Bottom of the lowest band, from local energies, in a tetragonal lattice with space group P4₂cm

A particle in the infinite continuum has H = −∇² + V, where

V = −0.6 C₁ + C₂ − 2.5 C₃
C₁ = cos x + cos y
C₂ = sin 2z
C₃ = sin x sin y cos z

The coordinates are the phases bᵢ·r of the cell's reciprocal basis, so ∇² = ∂x² + ∂y² + 0.25∂z², with energies in units of ħ²b₁²/2m. Reciprocal vectors G = (h, j, l) have integer entries, and |G|² = h² + j² + 0.25l². Bound the least energy E₀, which is measured from V's mean.

Bounds are rounded outwards (lower ones down, upper ones up). Percentages come from the printed numbers.

Term by term V ≥ −(0.6×2 + 1×1 + 2.5×1) = −4.7, and subdividing the cell proves V ≥ v = −3.2. To improve on E₀ ≥ −3.2, write H = (∇ + ∇S)†·(∇ + ∇S) + ε, with S real and periodic. Here ε = V + ∇²S − |∇S|² is the local energy of exp(−S). The first term is nonnegative and annihilates exp(−S), so min ε ≤ E₀ ≤ max ε (Barta).

Build S from C₁, C₂ and C₃. Each symmetrized wave C below has −∇²C = tC, so its coefficient in ∇Cᵢ·∇Cⱼ is that in CᵢCⱼ times (tᵢ + tⱼ − t)/2.

wave | t | size at most
C₁ | 1 | 2
C₂ | 1 | 1
C₃ | 2.25 | 1
C₄ = cos 2z | 1 | 1
C₅ = cos x cos y | 2 | 1
C₆ = cos x sin 2z + cos y sin 2z | 2 | 2
C₇ = sin x sin y sin z | 2.25 | 1
C₈ = cos 2x + cos 2y | 4 | 2
C₉ = cos 4z | 4 | 1
C₁₀ = sin x sin y sin 3z | 4.25 | 1
C₁₁ = cos 2x cos 2z + cos 2y cos 2z | 5 | 2
C₁₂ = sin 2x sin y cos z + sin x sin 2y cos z | 5.25 | 2
C₁₃ = cos 2x cos 2y | 8 | 1
C₁₄ = cos 2x cos 2y cos 2z | 9 | 1

C₁² = 1 + 2 C₅ + (1/2) C₈, so |∇C₁|² = 1 − (1/2) C₈
C₁C₂ = C₆, so ∇C₁·∇C₂ = 0
C₁C₃ = (1/2) C₁₂, so ∇C₁·∇C₃ = −(1/2) C₁₂
C₂² = 1/2 − (1/2) C₉, so |∇C₂|² = 1/2 + (1/2) C₉
C₂C₃ = (1/2) C₇ + (1/2) C₁₀, so ∇C₂·∇C₃ = (1/4) C₇ − (1/4) C₁₀
C₃² = 1/8 + (1/8) C₄ − (1/8) C₈ − (1/8) C₁₁ + (1/8) C₁₃ + (1/8) C₁₄, so |∇C₃|² = 9/32 + (7/32) C₄ − (1/32) C₈ + (1/32) C₁₁ − (7/32) C₁₃ − (9/32) C₁₄

For S = s₁C₁ + s₂C₂ + s₃C₃, ε has mean −s₁² − 0.5 s₂² − 0.28125 s₃², and its terms include C₁ times −0.6 − s₁, C₂ times 1 − s₂ and C₃ times −2.5 − 2.25 s₃.

The coefficients −0.6, 1 and −10/9 would make ∇²S cancel V. Tuned for a term-by-term estimate, S = −C₃ gives
ε = −0.28125 − 0.6 C₁ + C₂ − 0.25 C₃ − 0.21875 C₄ + 0.03125 C₈ − 0.03125 C₁₁ + 0.21875 C₁₃ + 0.28125 C₁₄.
The waves add up to at most 3.2938 in size, so E₀ ≥ −3.576, which is no better than v.

Tuned for the true minimum, S = −0.29 C₁ + 0.49 C₂ − 0.73 C₃ gives
ε = −0.354028125 − 0.31 C₁ + 0.51 C₂ − 0.8575 C₃ − 0.116571875 C₄ + 0.17885 C₇ + 0.058703125 C₈ − 0.12005 C₉ − 0.17885 C₁₀ − 0.016653125 C₁₁ + 0.2117 C₁₂ + 0.116571875 C₁₃ + 0.149878125 C₁₄.
Subdivision proves −1.405 ≤ ε ≤ 1.32 everywhere.

Since min ε is concave in S, it can be maximized numerically, and then proved by subdivision. The listed waves join S in order of their terms' sizes in the last ε above. The shortfall is measured from the upper end of −0.9749 ≤ E₀ ≤ −0.9748, which Ritz's method and a Schur complement give in 610 fully symmetric functions (the ground state is positive, so it has that symmetry).

waves in S | rounded coefficients of C₁, C₂, C₃ | E₀ ≥ | relative shortfall | time
C₁, C₂ and C₃ | −0.30, 0.49, −0.74 | −1.402 | 44% | 88 ms
+ C₇, C₁₂ | −0.38, 0.49, −0.79 | −1.378 | 41% | 0.2 s
+ C₉, C₁₀, C₁₄ | −0.39, 0.68, −0.89 | −1.207 | 24% | 1.4 s
+ C₄, C₅, C₆, C₈, C₁₁, C₁₃ | −0.39, 0.66, −0.92 | −1.095 | 12% | 0.6 s
+ 14 more from the previous row's ε | −0.42, 0.68, −0.98 | −1.046 | 7.3% | 1.1 s

Add one wave to C₁, C₂ and C₃ and optimize again, for six of the eleven others. C₉ with a rounded coefficient of −0.041 gives E₀ ≥ −1.320 (removing 19% of the shortfall), C₁₂ with 0.0093 gives −1.385 (4.0%) and C₁₄ with 0.018 gives −1.359 (10%). C₇, C₈ and C₁₀ each remove little or nothing.

Second-order perturbation theory gives −0.6²×1/1 − 1²×(1/2)/1 − 2.5²×(1/8)/2.25 ≈ −1.207, which is provably too low, by about 24% of |E₀|.